Three to six bosons with a Yukawa potential in two dimensions: energy bounds

N bosons move in the two-dimensional continuum at zero total momentum, with H = Σpᵢ²/2m + Σv(rᵢⱼ) and
v(r) = −3 exp(−r)/r.
Units are ħ = m = 1. Bound the ground-state energy E for N = 3 to 6, and decide which clusters are stable.

Bounds and ranges are rounded outwards (lower ends down, upper ends up), with pair levels rounded down, and ⟨h⟩ and its terms up. Percentages come from the printed numbers, and those after ≤ are rounded up.

Pair bounds. E is at least the number of pairs times the lowest level of h = −a∇² + v. Dropping each pair's overall motion gives a = 1/(N − 1); the Hall–Post identity Σ(pᵢ − pⱼ)² = NΣpᵢ² − (Σpᵢ)² drops nothing and gives a = 2/N. From above, exp(−Σrᵢⱼ²/2Ns) gives each pair ⟨h⟩ = a/2s + ⟨v⟩. Percentages are gaps to the best upper bound, relative to its size.

N = 3. With a = 0.5, E ≥ 3 × (−15.24) = −45.72 (54%); with a ≈ 0.6667, E ≥ 3 × (−10.81) = −32.43 (9.2%, 0.02 s). At s = 0.0323, E ≤ 3 × (10.32 − 18.22) = −23.70; a function of Σrᵢⱼ² reaches −27.86.

N = 4. With a ≈ 0.3333, E ≥ 6 × (−24.2) = −145.2 (80%); with a = 0.5, E ≥ 6 × (−15.3) = −91.8 (14%, 0.02 s). At s = 0.018, E ≤ 6 × (13.89 − 25.26) = −68.22; a function of Σrᵢⱼ² reaches −75.53.

N = 5. With a = 0.25, E ≥ 10 × (−33.2) = −332.0 (95%); with a = 0.4, E ≥ 10 × (−19.7) = −197.0 (16%, 0.02 s). At s = 0.0114, E ≤ 10 × (17.55 − 32.40) = −148.50; a function of Σrᵢⱼ² reaches −159.95.

N = 6. With a = 0.2, E ≥ 15 × (−42.1) = −631.5 (104%); with a ≈ 0.3333, E ≥ 15 × (−24.2) = −363.0 (17%, 0.01 s). At s = 0.00792, E ≤ 15 × (21.05 − 39.40) = −275.25; a function of Σrᵢⱼ² reaches −291.74.

Upper bounds from sums of K Gaussians exp(−Σcᵢⱼrᵢⱼ²), symmetrized as needed:
system | K | E ≤ | gap to the best lower bound | time
N = 3 | 1 | −23.72 | 29% | 0.03 s
N = 3 | 4 | −29.48 | 9.9% | 0.2 s
N = 3 | 12 | −29.71 | 9.2% | 0.3 s
N = 3 | 32 | −29.71 | 9.2% | 2.8 s
N = 4 | 1 | −68.22 | 29% | 0.02 s
N = 4 | 4 | −80.42 | 14% | 0.4 s
N = 4 | 10 | −80.71 | 14% | 2.3 s
N = 4 | 24 | −80.73 | 14% | 12 s
N = 5 | 1 | −148.6 | 28% | 0.05 s
N = 5 | 2 | −168.4 | 17% | 0.9 s
N = 5 | 6 | −170.2 | 16% | 6.8 s
N = 5 | 14 | −170.4 | 16% | 44 s
N = 6 | 1 | −275.4 | 28% | 0.4 s
N = 6 | 2 | −307.0 | 18% | 11 s
N = 6 | 4 | −309.0 | 17% | 40 s
N = 6 | 7 | −309.5 | 17% | 135 s
Temple's inequality is not used, as it needs ⟨H²⟩, which for this potential and these states diverges.

Uncertified moments, in h's lowest level / in the last trial state:
N | ⟨T⟩ | rms r | R: probability of r < R
3 | 39.67 / 36.98 | 0.2769 / 0.2692 | 0.059: 0.098 / 0.084; 0.19: 0.503 / 0.486; 0.54: 0.951 / 0.962
4 | 106.7 / 96.04 | 0.2062 / 0.1980 | 0.044: 0.098 / 0.077; 0.14: 0.497 / 0.470; 0.4: 0.950 / 0.966
5 | 223.2 / 196.7 | 0.1644 / 0.1568 | 0.035: 0.097 / 0.072; 0.11: 0.489 / 0.455; 0.32: 0.951 / 0.970
6 | 402.7 / 349.9 | 0.1367 / 0.1298 | 0.03: 0.102 / 0.073; 0.093: 0.497 / 0.460; 0.26: 0.946 / 0.968
Dividing ⟨h⟩'s excess by h's even-parity gap bounds the chance that a pair is outside that level: (−9.903 + 10.81)/10.75 ≤ 8.5% for N = 3, (−13.45 + 15.3)/15.0 ≤ 13% for N = 4, (−17.04 + 19.7)/19.1 ≤ 14% for N = 5 and (−20.63 + 24.2)/23.2 ≤ 16% for N = 6.

Results. Two particles have energy in [−6.4341, −6.4340]. For N = 3, −32.43 ≤ E ≤ −29.71: it is 23.2 to 26.0 below its lowest break-up threshold. For N = 4, −91.8 ≤ E ≤ −80.73: it is 48 to 63 below its lowest break-up threshold. For N = 5, −197.0 ≤ E ≤ −170.4: it is 78 to 117 below its lowest break-up threshold. For N = 6, −363.0 ≤ E ≤ −309.5: it is 112 to 193 below its lowest break-up threshold.